An exciton in a spherical nanocrystal with an ionized donor

An electron (1) and a hole (2) have the mass ratio m₂/m₁ = 3. In excitonic units, without image forces, H = −0.375∇₁² − 0.125∇₂² − 2/r₁ + 2/r₂ − 1/r₁₂, in the continuum ball r < 1.5, with ψ = 0 at its wall. Enclose E, the lowest L = 0 level.

Bounds are rounded outwards (lower ones, floors and orbital energies down, and upper ones and Ritz values up). Gaps and differences come from the printed numbers.

With T₁ and T₂ the kinetic terms, 0.4T₁ + 0.04T₂ − 1/r₁₂ is hydrogen-like with 1/μ = 0.31, so it's at least −μ/2 ≥ −1.613. The rest, with 0.6T₁ and 0.96T₂, has independent particles. Their orbitals, bounded by local energies and named as in hydrogen, put floors under the first levels. The last column is an estimate from above, from the largest basis below.
level | orbitals | their energies | floor | Ritz value
1 | 1s 1s | −4.443, 3.027 | −3.029 | −0.664
2 | 1s 2s | −4.443, 5.516 | −0.540 | 1.626
3 | 2p 2p | −0.703, 3.321 | 1.005 | 2.736
4 | 2s 1s | −0.307, 3.027 | 1.107 | 4.347
5 | 1s 3s | −4.443, 8.806 | 2.750 | 4.904
Given a floor ρ under level 2, Temple's inequality is E ≥ ⟨H⟩ − variance/(ρ − ⟨H⟩) for ⟨H⟩ < ρ. Lehmann's method optimizes it, and can use any later floor that exceeds the previous level's Ritz value, as at level 2.

Let x₁, x₂ and x₁₂ be the distances in units of the radius. Trial functions are (1 − x₁)(1 − x₂) times a polynomial Q in them.
Q = 1 has, in the unit ball, ⟨−½∇₁²⟩ = 5, ⟨−½∇₂²⟩ = 5, ⟨1/x₁⟩ = 5/2, ⟨1/x₂⟩ = 5/2 and ⟨1/x₁₂⟩ = 25/14. In H these count 1/3, 1/9, −4/3, 4/3 and −2/3 times. So ⟨H⟩ ≈ 1.6667 + 0.5556 − 3.3333 + 3.3333 − 1.1905, and E ≤ 1.032. That is above the floor −0.540, so Temple's bound is void.
Q = 1 − 2x₁ + 2x₂ has ⟨−½∇₁²⟩ = 61/9, ⟨−½∇₂²⟩ = 61/9, ⟨1/x₁⟩ = 61/18, ⟨1/x₂⟩ = 11/6 and ⟨1/x₁₂⟩ = 1021/594. So ⟨H⟩ ≈ 2.2593 + 0.7531 − 4.5185 + 2.4444 − 1.1459, and E ≤ −0.207. That is above the floor −0.540, so Temple's bound is void.
Q = 2 − 7x₁ + 10x₂ − x₁₂ + 7x₁² − 7x₁x₂ − x₂² − x₁x₁₂ − 2x₂x₁₂ + x₁₂² has ⟨−½∇₁²⟩ ≈ 8.07998, ⟨−½∇₂²⟩ ≈ 6.27131, ⟨1/x₁⟩ ≈ 3.87027, ⟨1/x₂⟩ ≈ 1.86256 and ⟨1/x₁₂⟩ ≈ 1.91327. So ⟨H⟩ ≈ 2.69333 + 0.69681 − 5.16036 + 2.48341 − 1.27551, and E ≤ −0.562. With variance 2.443, Temple subtracts 2.443/0.02232: E ≥ −111, which is weaker than level 1's floor.

All Q up to a given degree, with gaps relative to ⟨1/r₁₂⟩ ≈ 1.26:
degree | functions | level whose floor is used | Lehmann lower | Ritz upper | relative gap | seconds, given the integrals
0 | 1 | – | no bound | 1.032 | – | 0.009
1 | 4 | – | no bound | −0.225 | – | 0.003
2 | 10 | 2 | −65 | −0.579 | 51 | 0.006
3 | 20 | 2 | −4.3 | −0.653 | 2.9 | 0.007
4 | 35 | 2 | −1.03 | −0.6633 | 0.29 | 0.008
5 | 56 | 2 | −0.698 | −0.664309 | 0.027 | 0.009
7 | 120 | 2 | −0.66468 | −0.664376 | 2.4e-4 | 0.01
9 | 220 | 2 | −0.664407 | −0.664377 | 2.4e-5 | 0.04
The first of these printed bounds to beat the floor −3.029 is at degree 4.

At degree 5, keeping only some powers of x₁₂, with the best Ritz value standing for E:
powers | functions | Lehmann | Ritz | E − Lehmann | Ritz − E
0 only | 21 | −5.8 | −0.609 | 5.1 | 0.055
0, 2, 4 | 34 | −3.2 | −0.653 | 2.5 | 0.011
0, 1 | 36 | −1.8 | −0.6579 | 1.1 | 0.0065

The best function's kinetic energies are 3.168 and 0.7486, and the central charge contributes −5.687 and 2.365 (uncertified). As the radius varies:
radius | lower | upper
0.9 | 2.40621 | 2.40622
1.2 | 0.27039 | 0.27040
1.5 | −0.66441 | −0.66437
So E changes sign between 1.2 and 1.5.